Ranking 5 shapes of H₄³⁺

Shape I: Sites 1–4 are fixed at (0,0,0), (0,0,1), (0,1,1) and (1,1,1), in units of 1.6.
Shape II: Sites 1–4 are fixed at (0,0,0), (0,0,2), (1,1,1) and (1,1,3), in units of 1.6/√3.
Shape III: Sites 1–4 are fixed at (0,1,0), (1,0,0), (1,1,1) and (2,2,1), in units of 1.6/√2.
Shape IV: Sites 1–4 are fixed in the xy plane at (0,0), (0,1), (1,1) and (2,1), in units of 1.6.
Shape V: Sites 1–4 are fixed at (0,1,1), (1,0,1), (1,1,0) and (1,1,2), in units of 1.6/√2.
Each site holds a proton. An electron in ℝ³ has H = −½Δ − Σ Zᵢ/rᵢ in atomic units, Zᵢ being the 4 charges and rᵢ its distances to them. How do I, II, III, IV and V rank by the ground energy E, and by E + U with the nuclear repulsion U?

Bounds are rounded outwards (lower ones down, upper ones up). Differences and the percentage come from the printed bounds.

First, each one's point group, its repulsion, and the upper bound from an atomic orbital exp(−Zᵢrᵢ) on the best site:
I (C₂): U = 3/1.6 + 2/√5.12 + 1/√7.68 is in [3.1197, 3.1198]. Site 2 feels the potential 2/1.6 + 1/2.26 ≈ 1.69, and gives E ≤ −2.04.
II (C₂h): U = 3/1.6 + 2/√(10.24/3) + 1/√(28.16/3) is in [3.2839, 3.2840]. Site 2 feels the potential 2/1.6 + 1/1.85 ≈ 1.79, and gives E ≤ −2.12.
III (Cs): U = 4/1.6 + 2/√7.68 is in [3.2216, 3.2217]. Site 3 feels the potential 3/1.6 ≈ 1.88, and gives E ≤ −2.17.
IV (Cs): U = 3/1.6 + 1/√5.12 + 1/3.2 + 1/√12.8 is in [2.9089, 2.9090]. Site 3 feels the potential 2/1.6 + 1/2.26 ≈ 1.69, and gives E ≤ −2.04.
V (C₂v): U = 5/1.6 + 1/√5.12 is in [3.5669, 3.5670]. Site 1 feels the potential 3/1.6 ≈ 1.88, and gives E ≤ −2.17.

By Lieb's monotonicity theorem, E can't fall if none of the 6 distances shrinks.
E(I) ≤ E(IV): going from one to the other stretches R₁₄ from 2.77 to 3.58 and R₂₄ from 2.26 to 3.2.
E(II) ≤ E(IV): sending II's sites 1–4 to IV's 1, 3, 2, 4 stretches R₁₂ from 1.85 to 2.26, R₁₄ from 3.06 to 3.58 and R₃₄ from 1.85 to 3.2.
E(III) ≤ E(IV): going from one to the other stretches R₁₃ from 1.6 to 2.26, R₁₄ from 2.77 to 3.58 and R₂₄ from 2.77 to 3.2.
E(V) ≤ E(I): sending V's sites 1–4 to I's 1, 3, 2, 4 stretches R₁₂ from 1.6 to 2.26 and R₁₄ from 1.6 to 2.77.
E(V) ≤ E(II): sending V's sites 1–4 to II's 2, 3, 1, 4 stretches R₁₃ from 1.6 to 1.85, R₂₄ from 1.6 to 1.85 and R₃₄ from 2.26 to 3.06.
E(V) ≤ E(III): sending V's sites 1–4 to III's 1, 3, 2, 4 stretches R₁₄ from 1.6 to 2.77 and R₃₄ from 2.26 to 2.77.

Write E = −k²/2. Relative to −½Δ + k²/2, each k/rᵢ has the eigenvalue 1/n on the nth shell of Sturmians (hydrogen orbitals with exponent k) about its site. Raising these to 1/(N+1) past shell N can only strengthen the attraction, and dropping them only weaken it, so finite matrices enclose E (Birman–Schwinger). The table has these enclosures, and how many of the 10 pairs they order.
N | I | II | III | IV | V | by E | by E+U | time
2 | [−2.55, −1.87] | [−2.63, −1.97] | [−2.62, −1.93] | [−2.49, −1.71] | [−2.74, −2.17] | 0 | 0 | 40 ms
4 | [−2.403, −2.345] | [−2.495, −2.440] | [−2.468, −2.403] | [−2.29, −2.18] | [−2.646, −2.604] | 8 | 7 | 50 ms
6 | [−2.391, −2.372] | [−2.483, −2.466] | [−2.455, −2.437] | [−2.262, −2.237] | [−2.636, −2.620] | 10 | 10 | 0.1 s
8 | [−2.3866, −2.3781] | [−2.4794, −2.4713] | [−2.4515, −2.4430] | [−2.258, −2.246] | [−2.6326, −2.6255] | 10 | 10 | 0.3 s
12 | [−2.3846, −2.3815] | [−2.4775, −2.4746] | [−2.4495, −2.4464] | [−2.2546, −2.2507] | [−2.6309, −2.6285] | 10 | 10 | 3.6 s

With the best bounds above, the differences in E are II − V in [0.1510, 0.1563], III − II in [0.0251, 0.0311], I − III in [0.0618, 0.0680] and IV − I in [0.1269, 0.1339]. So V < II < III < I < IV. The widest enclosure is 1.0% of the least difference between V and IV, 0.3739. The single orbitals wrongly put III below II. The differences in E + U are I − IV in [0.0768, 0.0840], III − I in [0.0338, 0.0402], II − III in [0.0311, 0.0373] and V − II in [0.1266, 0.1321]. So IV < I < III < II < V.